A two-dimensional donor in a magnetic field and a parabolic dot, with a flux line: moment bounds

In effective atomic units H = ½(p + A)² + 2r² − 1/r in the continuum plane, with A_φ = 1.5r + (1/3)/r and no spin. Enclose E, the lowest level that goes as e^(imφ) with m = −2 and vanishes at the origin.

Bounds are rounded outwards (lower ones down, upper ones up). Gaps and percentages come from the printed numbers.

The radial potential is (25/18)/r² − 1/r − 2.5 + 3.125r². Without the charge, the lowest radial function is g = r^(5/3) exp(−1.25r²), at 25/6. Write E = 25/6 − b. Then b > 0, and dropping the r² term gives b ≤ 3434/507.

The true radial function ψ is positive, so μⱼ = ∫rʲgψ dr are moments of a positive measure. Testing the equation against rʲg gives (b + 2.5j)μⱼ₊₁ = μⱼ + ½j(j + 10/3)μⱼ₋₁. From μ₀ = 1,
  μ₁ = 1/b
  μ₂ = (μ₁ + (13/6)μ₀)/(b + 2.5) = (6 + 13b)/[3b(5 + 2b)]
  μ₃ = (μ₂ + (16/3)μ₁)/(b + 5) = (86 + 45b)/[3b(5 + 2b)(5 + b)]
  μ₄ = (μ₃ + (19/2)μ₂)/(b + 7.5) = (742 + 1439b + 247b²)/[3b(5 + 2b)(5 + b)(15 + 2b)]
  μ₅ = (μ₄ + (44/3)μ₃)/(b + 10) = (58986 + 41585b + 4701b²)/[9b(5 + 2b)(5 + b)(15 + 2b)(10 + b)]
  μ₆ = (μ₅ + (125/6)μ₄)/(b + 12.5) = (1045472 + 1974670b + 498027b² + 30875b³)/[9b(5 + 2b)(5 + b)(15 + 2b)(10 + b)(25 + 2b)]

So every Hankel determinant of the moments is positive. Each is cleared of positive factors here, and solved within the interval left so far.
  μ₀μ₂ − μ₁²: −15 + 13b² > 0, so b ≥ 1.0741.
  μ₁μ₃ − μ₂²: 1110 + 375b − 731b² − 169b³ > 0, so b ≤ 1.2962.
  3×3, from μ₀ to μ₄: 245250 − 379125b − 858450b² + 63150b³ + 477640b⁴ + 163498b⁵ + 14872b⁶ > 0, so b ≥ 1.1625.
  3×3, from μ₁ to μ₅: 1101361500 + 1494481500b + 30192375b² − 848646150b³ − 579401440b⁴ − 163563802b⁵ − 20667778b⁶ − 953160b⁷ > 0, so b ≤ 1.1743.

To illustrate, take b a little off the final result. At b = 1.16, μ₁ to μ₄ are 0.862069, 0.827523, 0.880718 and 1.00949, and the matrix from μ₀ has pivots 1.00, 0.0844 and −0.0072. At b = 1.18, μ₁ to μ₅ are 0.847458, 0.819056, 0.863888, 0.995958 and 1.22239, and the matrix from μ₁ has pivots 0.847, 0.0723 and −0.017. So both are excluded.

Exact root isolation continues this, with abs(b) taken at the last upper bound:
last moment | degree in b | b ≥ | b ≤ | gap/abs(b) | seconds
μ₂ | 2 | 1.0 | 6.8 | 5.0 | <0.001
μ₃ | 3 | 1.07 | 1.30 | 0.20 | 0.001
μ₄ | 6 | 1.16 | 1.30 | 0.12 | 0.003
μ₅ | 7 | 1.162 | 1.175 | 0.011 | 0.003
μ₆ | 12 | 1.1685 | 1.1743 | 0.0050 | 0.006
μ₇ | 14 | 1.16853 | 1.16926 | 6.2e-4 | 0.007
μ₈ | 20 | 1.16893 | 1.16926 | 2.8e-4 | 0.01
μ₉ | 22 | 1.168936 | 1.168985 | 4.2e-5 | 0.01
μ₁₀ | 30 | 1.168964 | 1.168985 | 1.8e-5 | 0.03
μ₁₁ | 33 | 1.1689646 | 1.1689680 | 2.9e-6 | 0.06
μ₁₂ | 42 | 1.1689666 | 1.1689680 | 1.2e-6 | 0.1
μ₁₃ | 45 | 1.16896662 | 1.16896686 | 2.1e-7 | 0.1
So 2.99769980 ≤ E ≤ 2.99770005. First-order theory gives b ≈ √2.5·Γ(13/6)/Γ(8/3) ≈ 1.1374, which understates the binding by 2.7%.